Temple and Lehmann bounds for a Gaussian shell in the s wave

In the continuum in three dimensions, H = −∇² + V(r) (ħ = 1, mass ½), with V(r) = −10e^(−(r − 2)²). Bound the lowest level E with ℓ = 0, using N-term polynomials in r times r e^(−0.8r) or in r² times r e^(−0.175r²) as reduced radial functions. Errors are relative to the binding energy.

Bounds are rounded outwards (lower ones down, upper ones up), and Temple's parameter ρ is rounded down. Errors and the gap come from the printed numbers.

Temple's bound, E ≥ ⟨H⟩ − σ²/(ρ − ⟨H⟩) with σ² = ⟨H²⟩ − ⟨H⟩², follows from (H − E)(H − ρ) ≥ 0. It needs a ρ above ⟨H⟩ and no higher than the rest of this sector's spectrum. A validated node count allows ρ = −2.47. For reference, node counting gives −7.2127 < E < −7.2126. The tables give the N-term Ritz upper bound, that state's variance and Temple bound, and Lehmann's lower bound. Brackets give errors from the middle of the node count's interval.

For u = r e^(−0.8r), Hu/u = 1.6/r − 0.64 − 10e^(−(r − 2)²). ⟨1/r⟩ = 4/5 = 0.8 and ⟨e^(−(r − 2)²)⟩ ≈ 0.542487, so ⟨H⟩ ≈ −4.78487. The square is 2.56/r² − 2.048/r + 0.4096 − 32e^(−(r − 2)²)/r + 12.8e^(−(r − 2)²) + 100e^(−2(r − 2)²), so ⟨H²⟩ ≈ 3.2768 − 1.6384 + 0.4096 − 10.8926 + 6.9438 + 40.4878 ≈ 38.587 and σ² ≈ 15.692. Temple subtracts 15.692/2.3149 ≈ 6.779.
With u normalized and ru added, the matrices of 1, H and H² are S ≈ [[1, 1.875], [1.875, 4.6875]], H ≈ [[−4.78487, −9.51378], [−9.51378, −19.0338]] and G ≈ [[38.5871, 68.4862], [68.4862, 138.273]]. From the unrounded entries, Ritz's equation is λ² + 4.93762λ + 0.480050 ≈ 0. Lehmann's bound, the best Temple bound in the span, is the root below ρ of det(G − ρH − λ(H − ρS)), here λ² + 4.32657λ − 63.6837 ≈ 0.
N | Ritz | its σ² | its Temple bound | Lehmann
1 | −4.784 (34%) | 15.7 | −11.57 (60%) | −11.57 (60%)
2 | −4.838 (33%) | 14.15 | −10.82 (50%) | −10.44 (45%)
3 | −5.92 (18%) | 10.17 | −8.87 (23%) | −8.64 (20%)
4 | −6.30 (13%) | 14.55 | −10.10 (40%) | −8.60 (19%)
6 | −6.526 (9.5%) | 6.67 | −8.18 (13%) | −7.93 (9.9%)
8 | −6.89 (4.5%) | 9.87 | −9.13 (27%) | −7.80 (8.1%)
At N = 8 (1.2 s), the Ritz state's innermost 1% of probability carries 70% of σ², and its outermost 1% carries 4%.

For u = r e^(−0.175r²), Hu/u = 1.05 − 0.1225r² − 10e^(−(r − 2)²). ⟨r²⟩ = 30/7 ≈ 4.28571 and ⟨e^(−(r − 2)²)⟩ ≈ 0.648091, so ⟨H⟩ ≈ −5.95591. The square is 1.1025 − 0.25725r² + 0.01500625r⁴ − 21e^(−(r − 2)²) + 2.45r²e^(−(r − 2)²) + 100e^(−2(r − 2)²), so ⟨H²⟩ ≈ 1.1025 − 1.1025 + 0.4594 − 13.6099 + 6.2568 + 51.0425 ≈ 44.149 and σ² ≈ 8.676. Temple subtracts 8.676/3.486 ≈ 2.489.
Adding r²u gives S ≈ [[1, 4.28571], [4.28571, 30.6122]], H ≈ [[−5.95591, −24.7878], [−24.7878, −118.722]] and G ≈ [[44.1487, 181.518], [181.518, 817.459]]. From the unrounded entries, Ritz's equation is λ² + 7.23397λ + 7.56756 ≈ 0. Lehmann's is λ² + 6.23049λ − 18.6960 ≈ 0.
N | Ritz | its σ² | its Temple bound | Lehmann
1 | −5.95 (18%) | 8.68 | −8.45 (17%) | −8.45 (17%)
2 | −5.96 (17%) | 8.68 | −8.45 (17%) | −8.45 (17%)
3 | −6.3789 (12%) | 6.5322 | −8.06 (12%) | −8.02 (11%)
4 | −6.845 (5.1%) | 3.58 | −7.67 (6.3%) | −7.62 (5.6%)
6 | −7.114 (1.4%) | 1.53 | −7.45 (3.3%) | −7.41 (2.7%)
8 | −7.123 (1.2%) | 1.43 | −7.44 (3.2%) | −7.40 (2.6%)
At N = 8 (1.3 s), the Ritz state's innermost 1% of probability carries 22% of σ², and its outermost 1% carries 15%.

With ρ = −2.47, the tables give at best −7.40 ≤ E ≤ −7.123, a gap of 3.8%.